XY network of six spins with a mode that reaches one spin

With Pauli matrices X, Y, Z, and no cut-off on the quanta, whose energy is the unit,
H = h + a†a + gV(a + a†), g = 1.5,
h = Z₁ + Z₂ + Z₃ + Z₄ + Z₅ + Z₆ − 0.25(X₁X₂ + Y₁Y₂ + X₂X₃ + Y₂Y₃ + X₃X₄ + Y₃Y₄ + X₃X₅ + Y₃Y₅ + X₃X₆ + Y₃Y₆ + X₄X₅ + Y₄Y₅ + X₄X₆ + Y₄Y₆ + X₅X₆ + Y₅Y₆),
V = X₃.
Enclose the lowest energy E.

Bounds, which may include a small safety margin, are rounded outwards (lower ones down, upper ones up). Gaps come from the printed numbers.

h has the lowest level −6.000. With |A|² = A†A, dropping |a + gV|² leaves h − 2.25V² ≥ −8.250, where
V² = 1.
The bound ignores the commutators
C = [h, V] = 2iY₃ + 0.5i(Y₂Z₃ + Z₃Y₄ + Z₃Y₅ + Z₃Y₆),
D = [V, C] = −4Z₃ + Y₂Y₃ + Y₃Y₄ + Y₃Y₅ + Y₃Y₆,
C†C = 5 + 0.5(Y₂Y₄ + Y₂Y₅ + Y₂Y₆ + Y₄Y₅ + Y₄Y₆ + Y₅Y₆).

Eigenstates have ⟨[H, Va]⟩ = ⟨(C − V)a − gV²⟩ = 0. Adding cg times this and its adjoint turns the square into |a + g(1 − c)V − gcC|², and leaves h − g²[(1 + c²)V² − c(1 − c)D + c²C†C]. Its lowest level, a lower bound on E for any c, is at least −8.008 at c = 0.03, −7.879 at 0.05, −7.687 at 0.1, −7.830 at 0.15 and −8.271 at 0.2 (near the best of eleven values tried, 20 ms in all). For c = 0.1 the operator is
h − 2.2725V² + 0.2025D − 0.0225C†C = −2.385 + Z₁ + Z₂ + Z₄ + Z₅ + Z₆ + 0.19Z₃ − 0.25(X₁X₂ + Y₁Y₂ + X₂X₃ + X₃X₄ + X₃X₅ + X₃X₆ + X₄X₅ + X₄X₆ + X₅X₆) − 0.0475(Y₂Y₃ + Y₃Y₄ + Y₃Y₅ + Y₃Y₆) − 0.01125(Y₂Y₄ + Y₂Y₅ + Y₂Y₆) − 0.26125(Y₄Y₅ + Y₄Y₆ + Y₅Y₆).

The adiabatic bound works with the coordinate q = (a + a†)/2 instead. The zero-point energy of an oscillator of frequency κ gives a†a ≥ (1 − κ²)q² − (1 − κ)/2, and what is left can be minimized at each q. The lowest level of h + 3qV is concave in q, so it lies above its chords, and its slope is at most 3 in size. At q = 0, ±0.25, …, ±1.75 it is at least −6.001, −6.355, −6.975, −7.659, −8.369, −9.092, −9.823, −10.558. With κ = 0.1 the worst piece is −5.437 − 2.924q + 0.99q² − 0.45, at q ≈ 1.477, so E ≥ −8.047. A finer and wider grid gives −8.046 at κ = 0.1, and a coherent state at q = 1.4375 gives E ≤ −7.572.

Ritz gives −6.694 with 1 quantum, −7.079 with 2, −7.462 with 4 and −7.5894 with 8. From below, E ≥ x if every 64×64 pivot Fₙ = h + n − x − (n + 1)g²VFₙ₊₁⁻¹V is positive, where a completed square shows Fₙ ≥ n/2 for large n. With that and Ritz at 26 quanta, E is in [−7.5914667, −7.5914666] (0.1 s). Relative to the shift from h's level (≈ 1.59) the gaps are 41% (square), 6.0% (commutator) and 29% (adiabatic).

uncertified means | h | D | C†C
lowest level at c = 0 | −6.00 | 4.00 | 5.00
at c = 0.1 | −5.80 | 2.45 | 4.98
Ritz state, with ⟨a†a⟩ ≈ 2.1 | −5.45 | 1.09 | 5.06

As g varies, with the lower bounds on the left:
g | square | commutator (c) | adiabatic (κ) | E | coherent state
0.375 | −6.141 | −6.086 (0.2) | −6.124 (0.8) | [−6.058, −6.057] | −5.999
0.75 | −6.563 | −6.352 (0.2) | −6.479 (0.4) | [−6.262, −6.261] | −6.108
1.125 | −7.266 | −6.851 (0.15) | −7.109 (0.2) | [−6.732, −6.731] | −6.661
1.5 | −8.250 | −7.687 (0.1) | −8.046 (0.1) | [−7.592, −7.591] | −7.572
2.25 | −11.063 | −10.360 (0.05) | −10.813 (0.05) | [−10.328, −10.327] | −10.323
3 | −15.000 | −14.274 (0.03) | −14.736 (0.05) | [−14.239, −14.238] | −14.237